Bottom of the lowest band, from local energies, in a body-centred tetragonal lattice with space group I4₁/a

A particle in the infinite continuum has H = −∇² + V, where

V = −C₁ + 0.6 C₂
C₁ = cos x cos z + sin y sin z
C₂ = sin(2x − y) sin z + cos(x + 2y) cos z

The coordinates are the phases bᵢ·r of the conventional cell's reciprocal basis, so ∇² = ∂x² + ∂y² + 0.75∂z², with energies in units of ħ²b₁²/2m. Reciprocal vectors G = (h, j, l) have integer entries with h + j + l even, and |G|² = h² + j² + 0.75l². Bound the least energy E₀, which is measured from V's mean.

Bounds are rounded outwards (lower ones down, upper ones up). Percentages come from the printed numbers.

Term by term V ≥ −(1×2 + 0.6×2) = −3.2, and subdividing the cell proves V ≥ v = −2.27. To improve on E₀ ≥ −2.27, write H = (∇ + ∇S)†·(∇ + ∇S) + ε, with S real and periodic. Here ε = V + ∇²S − |∇S|² is the local energy of exp(−S). The first term is nonnegative and annihilates exp(−S), so min ε ≤ E₀ ≤ max ε (Barta).

Build S from C₁ and C₂. Each symmetrized wave C below has −∇²C = tC, so its coefficient in ∇Cᵢ·∇Cⱼ is that in CᵢCⱼ times (tᵢ + tⱼ − t)/2.

wave | t | size at most
C₁ | 1.75 | 2
C₂ | 5.75 | 2
C₃ = cos 2x − cos 2y | 4 | 2
C₄ = cos x sin y sin 2z | 5 | 1
C₅ = cos 2x cos 2z + cos 2y cos 2z | 7 | 2
C₆ = cos 2x cos 2y | 8 | 1
C₇ = sin 2x sin 2y cos 2z | 11 | 1
C₈ = sin(3x + y) sin 2z + sin(x − 3y) sin 2z | 13 | 2
C₉ = sin(3x − y) sin 2z + sin(x + 3y) sin 2z | 13 | 2
C₁₀ = cos(4x − 2y) − cos(2x + 4y) | 20 | 2
C₁₁ = cos(4x − 2y) cos 2z + cos(2x + 4y) cos 2z | 23 | 2

C₁² = 1/2 + (1/4) C₃ + C₄ + (1/4) C₅, so |∇C₁|² = 7/8 − (1/16) C₃ − (3/4) C₄ − (7/16) C₅
C₁C₂ = −(1/4) C₃ − (1/2) C₄ + (1/4) C₅ + (1/2) C₆ − (1/2) C₇ + (1/4) C₉, so ∇C₁·∇C₂ = −(7/16) C₃ − (5/8) C₄ + (1/16) C₅ − (1/8) C₆ + (7/8) C₇ − (11/16) C₉
C₂² = 1/2 + (1/2) C₈ − (1/4) C₁₀ + (1/4) C₁₁, so |∇C₂|² = 23/8 − (3/8) C₈ + (17/16) C₁₀ − (23/16) C₁₁

For S = s₁C₁ + s₂C₂, ε has mean −0.875 s₁² − 2.875 s₂², and its terms include C₁ times −1 − 1.75 s₁ and C₂ times 0.6 − 5.75 s₂.

The coefficients −4/7 and 12/115 would make ∇²S cancel V. Tuned for a term-by-term estimate, S = −0.57 C₁ + 0.1 C₂ gives
ε = −0.3130375 − 0.0025 C₁ + 0.025 C₂ − 0.02956875 C₃ + 0.172425 C₄ + 0.14926875 C₅ − 0.01425 C₆ + 0.09975 C₇ + 0.00375 C₈ − 0.078375 C₉ − 0.010625 C₁₀ + 0.014375 C₁₁.
The waves add up to at most 0.9134 in size, so E₀ ≥ −1.227.

Tuned for the true minimum, S = −0.46 C₁ + 0.091 C₂ gives
ε = −0.208957875 − 0.195 C₁ + 0.07675 C₂ − 0.0234025 C₃ + 0.106375 C₄ + 0.0978075 C₅ − 0.010465 C₆ + 0.073255 C₇ + 0.003105375 C₈ − 0.0575575 C₉ − 0.0087985625 C₁₀ + 0.0119039375 C₁₁.
At (0, π/2, 0), ε ≈ −0.499, and subdivision proves −0.539 ≤ ε ≤ 0.39 everywhere.

Since min ε is concave in S, it can be maximized numerically, and then proved by subdivision. The listed waves join S in order of their terms' sizes in the last ε above. The shortfall is measured from the upper end of −0.30105 ≤ E₀ ≤ −0.30104, which Ritz's method and a Schur complement give in 514 fully symmetric functions (the ground state is positive, so it has that symmetry).

waves in S | rounded coefficients of C₁, C₂ | E₀ ≥ | relative shortfall | time
C₁ and C₂ | −0.47, 0.092 | −0.539 | 79% | 93 ms
+ C₅, C₉ | −0.51, 0.090 | −0.461 | 53% | 0.5 s
+ C₃, C₄, C₇ | −0.52, 0.097 | −0.370 | 23% | 2.4 s
+ C₆, C₈, C₁₀, C₁₁ | −0.53, 0.10 | −0.343 | 14% | 6.1 s
+ 11 more from the previous row's ε | −0.55, 0.10 | −0.3109 | 3.3% | 0.9 s
+ 22 more from the previous row's ε | −0.55, 0.10 | −0.3029 | 0.62% | 1.6 s

Add one wave to C₁ and C₂ and optimize again, for six of the nine others. C₃ with a rounded coefficient of −0.027 gives E₀ ≥ −0.529 (removing 4.2% of the shortfall), C₅ with 0.0097 gives −0.511 (12%), C₇ with 0.015 gives −0.513 (11%) and C₉ with −0.0051 gives −0.530 (3.8%). C₄ and C₁₁ each remove little or nothing.

Second-order perturbation theory gives −1²×(1/2)/1.75 − 0.6²×(1/2)/5.75 ≈ −0.3170, which is provably too low, by about 5.3% of |E₀|.